Effective mass along ∇y from the ground state's density, in a centred rectangular lattice with plane group c2mm

In the infinite continuum, H = −∇² + (∇²√ρ)/√ρ has ground state √ρ, where

ρ = 1 + 0.4 C₁ − 0.6 C₂
C₁ = cos x cos y
C₂ = cos x cos 3y

The coordinates are the phases of the reciprocal basis vectors, in which ∇² = ∂x² + 0.75∂y². For small k along ∇y the lowest band is φ|k|². Bound φ = m/m*, which is also a mean-field condensate's superfluid fraction at this density.

Bounds are rounded outwards (lower ones down, upper ones up). Percentages come from the printed numbers.

For periodic u, the state √ρ exp(iκ(y + u)) has energy κ²J, where J = ⟨ρ|∇(y + u)|²⟩ is a mean over the cell. The best u is exact to order κ², so φ = min J/0.75. Subdividing the cell proves 0.18 ≤ ρ ≤ 1.82, so φ ≥ 0.18. By Cauchy–Schwarz, any conserved current also gives a lower bound. A uniform one gives φ ≥ 1/⟨1/ρ⟩ ≥ 0.81, and straight streamlines (Leggett) the mean of each line's harmonic mean, φ ≥ 0.83. At fixed y, ρ averages to 1, so no u(y) improves on φ ≤ 1.

Any u has a residual r = ∇·ρ∇(y + u), and correcting it would lower J by exactly ⟨r (−∇·ρ∇)⁻¹ r⟩. Replacing ρ there by its extremes puts the minimum between J − R/0.18 and J − R/1.82, where R = ⟨r (−∇²)⁻¹ r⟩. These eight waves are needed, with −∇²f = tf:

wave | t | mean square
f₁ = cos x sin y | 1.75 | 1/4
f₂ = cos x sin 3y | 7.75 | 1/4
f₃ = sin 2y | 3 | 1/2
f₄ = cos 2x sin 2y | 7 | 1/4
f₅ = sin 4y | 12 | 1/2
f₆ = cos 2x sin 4y | 16 | 1/4
f₇ = sin 6y | 27 | 1/2
f₈ = cos 2x sin 6y | 31 | 1/4

∇y·∇C₁ = −0.75 f₁ and ∇y·∇C₂ = −2.25 f₂. So u = 0 has r = −0.3 f₁ + 1.35 f₂ and R = 0.3²×(1/4)/1.75 + 1.35²×(1/4)/7.75 ≈ 0.07165, giving 0.46 ≤ φ ≤ 0.95, which gains nothing from below. Next vary u in f₁ and f₂.

−∇·(C₁∇f₁) = (3/8) f₃ + (7/8) f₄
−∇·(C₂∇f₁) = (3/8) f₃ − (1/8) f₄ + (3/4) f₅ + (5/4) f₆
−∇·(C₁∇f₂) = (9/8) f₃ + (13/8) f₄ + (9/4) f₅ + (11/4) f₆
−∇·(C₂∇f₂) = (27/8) f₇ + (31/8) f₈

With coefficients c₁ and c₂, J = 0.75 + 0.15 c₁ − 0.675 c₂ + 0.4375 c₁² + 1.9375 c₂². Near its minimum, u = −0.17 f₁ + 0.17 f₂ has J ≈ 0.6784 and
r = −0.0025 f₁ + 0.0325 f₂ − 0.08925 f₃ − 0.03825 f₄ − 0.2295 f₅ − 0.3145 f₆ + 0.34425 f₇ + 0.39525 f₈.
Then R ≈ 0.00861 (its largest parts being 25% from f₇, 25% from f₅ and 18% from f₆), so 0.840 ≤ φ ≤ 0.899. The best u has the symmetry of ∇y·∇ρ, and all such waves up to a cutoff give:

symmetrized waves in u | J/0.75 ≤ | φ ≥ | φ ≤ | width/(1 − φ) | time
4 with t ≤ 7.75 | 0.903 | 0.843 | 0.897 | 48% | 0.8 ms
9 with t ≤ 19 | 0.897 | 0.862 | 0.894 | 28% | 1 ms
20 with t ≤ 43.75 | 0.8892 | 0.8838 | 0.8887 | 4.4% | 0.9 ms
44 with t ≤ 91.75 | 0.88784 | 0.88718 | 0.88778 | 0.53% | 1 ms
97 with t ≤ 211 | 0.887640 | 0.887608 | 0.887637 | 0.026% | 2 ms
214 with t ≤ 469.75 | 0.88763061 | 0.88763017 | 0.88763057 | 0.00036% | 3 ms

So 1.12659481 ≤ m*/m ≤ 1.12659533. Second order in ρ − 1 gives 1 − 0.07165/0.75, which is provably too high, by about 15% of 1 − φ. Along ∇x, φ lies in [0.963, 0.964], so that direction is lighter.

Changing the modulation gives:

ρ | second order | certified φ
1 + 0.2 C₁ − 0.3 C₂ | 0.976 | [0.975, 0.976]
1 − 0.6 C₂ | 0.922 | [0.915, 0.916]
1 + 0.4 C₁ | 0.983 | [0.982, 0.983]